Local energies of the spin-(1, ½) XX comb with single-ion anisotropy

Each cell n ∈ ℤ has spins aₙ and bₙ of lengths 1 and ½ (ħ = 1), and

H = Σₙ [aˣₙaˣₙ₊₁ + aʸₙaʸₙ₊₁ + aˣₙbˣₙ + aʸₙbʸₙ + 0.25 (aᶻₙ)²].

Bound the ground-state energy per cell, e, by Barta's inequality with Jastrow functions.

Bounds are rounded outwards (lower ones down, upper ones and ⟨H⟩ up), but values after ≈ are rounded to the nearest. Gaps come from the printed bounds.

Turning a₁, b₂, a₃, b₄, … by π about z leaves no positive off-diagonal element. The ground state is then nonnegative, so for any ψ > 0, e is an average of the local energy Hψ/ψ per cell over configurations, and at least its minimum. For spins of length s and z component m, put ψ = φ Π √binomial(2s, s + m). A step from m to m ± 1 then contributes s ∓ m in place of a square root. A pattern lists the sites in the order a₁, b₁, a₂, … and repeats. In patterns, +, 0 and − are m = 1, 0 and −1.

For φ = 1 the local energy is 0.25 on +↑, −0.75 on +↓, −1.5 on 0↑, −0.25 on +↑+↓, −2.25 on +↑−↑, −1.75 on +↑−↓ and −2.75 on +↓−↑, and a search of all patterns finds nothing lower than −2.75.

For φ = Πₙ u^((aᶻₙ)²), lowering aᶻₙ and raising aᶻₙ₊₁ multiplies φ by u^(−2aᶻₙ + 2aᶻₙ₊₁ + 2); lowering aᶻₙ and raising bᶻₙ, by u^(−2aᶻₙ + 1) (with the values before the move).

pattern | local energy | at u = 6/5
+↑ | 0.25 | 0.2500
+↓ | 0.25 − u⁻¹ | −0.5833
0↑ | −0.5u − u² | −2.0400
+↑+↓ | 0.25 − 0.5u⁻¹ | −0.1667
+↓0↑ | −0.875 − 0.5u⁻¹ − 0.25u | −1.5917
+↓−↑ | 0.25 − 2u⁻² − u⁻¹ | −1.9722

Each piece of the local energy depends on at most three consecutive spins, so a configuration is a path through overlapping words, and the lowest is a cycle. The table shows a few, including the lowest from a search of them all, the pattern 0↑, so e ≥ −2.04.

For φ = Πₙ u^((aᶻₙ)²) v^(2 bᶻₙaᶻₙ₊₁), lowering aᶻₙ and raising aᶻₙ₊₁ multiplies φ by u^(−2aᶻₙ + 2aᶻₙ₊₁ + 2) v^(−2bᶻₙ₋₁ + 2bᶻₙ); lowering aᶻₙ and raising bᶻₙ, by u^(−2aᶻₙ + 1) v^(−2bᶻₙ₋₁ + 2aᶻₙ₊₁).

pattern | local energy | at u = 11/10, v = 11/10
+↑ | 0.25 | 0.2500
+↓ | 0.25 − u⁻¹v³ | −0.9600
0↑ | −0.5uv − u² | −1.8150
+↑+↓ | 0.25 − 0.5u⁻¹v | −0.2500
+↑−↑ | 0.25 − 2u⁻² − 0.5u⁻¹v⁻¹ | −1.8161
+↓−↑ | 0.25 − 2u⁻²v⁻² − u⁻¹v⁻³ | −1.7990
+↓0↓0↑−↑ | 0.125 − 0.5(u⁻² + u⁻¹v⁻¹) − 0.25(v⁻² + v² + uv + u²) | −1.8156

With words of four spins, the search finds no cycle below the pattern +↑−↑, so e ≥ −879/484 ≈ −1.8161.

A matrix-product state of bond dimension 32 gives e ≤ −1.532. Each row below optimizes one factor for every product of z components of its type and of even degree. Distances count places in the order above. The factors printed above were simplified, so a row of the same type can do better. A gap is the distance to −1.532 as a fraction of that bound's depth below the infinite-temperature energy of 1/6.

products | factors | e ≥ | gap | some lowest patterns | ⟨H⟩ in ψ | time
one site | 1 | −2.008 | 28% | 0↑, +↓−↑ | −1.316 | 0.01 s
pairs, distance ≤ 1 | 3 | −1.815 | 17% | 0↑, 0↓, +↑−↑ | −1.333 | 0.02 s
pairs, distance ≤ 2 | 5 | −1.644 | 6.6% | 0↑0↓, +↓0↓0↑−↑0↑0↓ | −1.471 | 0.04 s
pairs, distance ≤ 3 | 7 | −1.636 | 6.1% | 0↑0↓, 0↑0↑−↑, +↓0↓0↓0↑0↑−↑ | −1.479 | 0.05 s
pairs, distance ≤ 4 | 9 | −1.614 | 4.8% | +↓−↑, 0↑0↓, +↑+↑−↓−↓ | −1.489 | 0.2 s
degree ≤ 4, distance ≤ 2 | 9 | −1.642 | 6.5% | 0↑0↓, +↓+↓−↓, +↓+↓−↑−↑ | −1.466 | 0.03 s
degree ≤ 4, distance ≤ 3 | 19 | −1.631 | 5.8% | 0↑0↓, +↓+↓−↓, 0↑0↑−↑ | −1.477 | 0.2 s

So local energies and that state give −1.614 ≤ e ≤ −1.532. The lower bound comes from the optimized factors of the row “pairs, distance ≤ 4”, by a separate certificate that is not printed. For comparison, locally translation-invariant density matrices on seven spins give e ≥ −1.575 (1 s), a gap of 0.043, which is 1.9 times narrower than the 0.082 of local energies. Altogether, with those density matrices, −1.575 ≤ e ≤ −1.532.